Three electrons on a ring with a sideways force

Three electrons (ħ = m = 1) move in the continuum on a ring of circumference 6, with −3 ≤ x ≤ 3, in the potential v(x) = −cos(πx/3). They have the softened Coulomb repulsion w(r) = 2/√(r² + 1) along the chord r = (6/π)|sin(πΔx/6)|. E is the lowest doublet without flux. What does a flux Φ of half a quantum do?

Bounds, including those on w and one-electron levels, are rounded outwards (lower ones down, upper ones up). Gaps come from the printed numbers.

The lowest one-electron levels are:
Φ | orbital | free wavenumber | energy to first order in v | certified at least
0 | 1 | 0 | 0 + 0 | −0.516
0 | 2, 3 | ±(1/3)π | 0.548 + 0 ± 0 | 0.404, 0.900
0 | 4, 5 | ±(2/3)π | 2.193 + 0 ± 0 | 2.246, 2.265
½ | 1, 2 | ±(1/6)π | 0.137 + 0 ± 0.500 | −0.512, 0.332
½ | 3, 4 | ±(1/2)π | 1.234 + 0 ± 0 | 1.268, 1.423
Dropping w gives E ≥ −2 × 0.516 + 0.404 = −0.628, and w ≥ w(6/π) ≥ 0.927 for each of three pairs raises that to 2.153.

A preliminary trial state gives E ≤ 3.42. Bazley's inequality w ≥ P[P(w + c)⁻¹P]⁻¹P − c holds for any projection P and shift c > 0. If P keeps the orbital products with energy under the cutoff 3.42 + 3c, all others stay at or above 3.42, and a finite matrix gives the bound. Projected singly, the pairs in the orbitals (1,1,2), even or odd under exchange, would trade means for harmonic means:
pair | number | ⟨w⟩ | 1/⟨1/(w + 0.02)⟩ − 0.02
(1,1) even | 1 | 1.587 | 1.512
(1,2) odd | 1.5 | 1.393 − 0.189 ≈ 1.204 | 1.162
(1,2) even | 0.5 | 1.393 + 0.189 ≈ 1.582 | 1.508
First order is about −0.628 + 1.587 + 1.5 × 1.204 + 0.5 × 1.582 ≈ 3.556. The cutoff 3.48 keeps 20 doublets and gives 3.404. The best trial state's main configurations in the first eight orbitals have these uncertified weights.
orbitals | energy | in that matrix's lowest state | in the best trial state
(1,1,2) | −2 × 0.516 + 0.404 = −0.628 | 0.9185 | 0.9134
(1,2,3) | −0.516 + 0.404 + 0.900 = 0.788 | 0.0576 | 0.0611
(1,1,4) | −2 × 0.516 + 2.246 = 1.214 | 0.0184 | 0.0193
(1,2,5) | −0.516 + 0.404 + 2.265 = 2.153 | 0.0041 | 0.0041
(2,3,3) | 0.404 + 2 × 0.900 = 2.204 | 0.0007 | 0.0007
(1,3,4) | −0.516 + 0.900 + 2.246 = 2.630 | 0.0004 | 0.0004
(2,2,4) | 2 × 0.404 + 2.246 = 3.054 | 0.0003 | 0.0003
all others | – | under 0.0005 | 0.0007

Rayleigh–Ritz gives upper bounds, and gaps are relative to w's effect, 4.04.
c | cutoff | states | lower | upper | gap | time
0.02 | 3.48 | 20 | 3.404 | 3.418 | 0.35% | 20 ms
1 | 6.42 | 54 | 3.4127 | 3.4148 | 0.052% | 30 ms
3 | 12.42 | 152 | 3.41404 | 3.41416 | 0.0030% | 40 ms
7 | 24.42 | 418 | 3.4141221 | 3.4141249 | 6.9×10⁻⁵% | 0.10 s
At the fixed cutoff 12.42, c = 0.15 gives 3.413845, c = 1.5 gives 3.413989, c = 3 gives 3.414045 and c = 3.3 gives only the omitted states' 12.42 − 3 × 3.3 = 2.52. Altogether 3.4141221 ≤ E ≤ 3.4141249.

The same method encloses the other states.
state | bound without w | main orbitals and weight | lower | upper | minus E
lowest quartet at Φ = 0 | 0.788 | (1,2,3), 99% | 4.2248159 | 4.2248201 | [0.8106910, 0.8106980]
lowest doublet at Φ = ½ | −0.692 | (1,1,2), 90% | 3.2711214 | 3.2711238 | [−0.1430035, −0.1429983]
lowest quartet at Φ = ½ | 1.088 | (1,2,3), 98% | 4.5664068 | 4.5664115 | [1.1522819, 1.1522894]
The flux lowers the ground state by between 0.1429983 and 0.1430035. The ground state is a doublet at both fluxes.

Other repulsions give:
w | ground state at Φ = 0 | at Φ = ½ | shift
0.2/√(r² + 1) | doublet [−0.20982, −0.20981] | doublet [−0.28091, −0.28090] | [−0.07110, −0.07108]
0.5/√(r² + 1) | doublet [0.41039, 0.41040] | doublet [0.32829, 0.32830] | [−0.08211, −0.08209]
1/√(r² + 1) | doublet [1.42954, 1.42956] | doublet [1.32764, 1.32765] | [−0.10192, −0.10189]
3/√(r² + 1) | doublet [5.33145, 5.33147] | doublet [5.15270, 5.15271] | [−0.17877, −0.17874]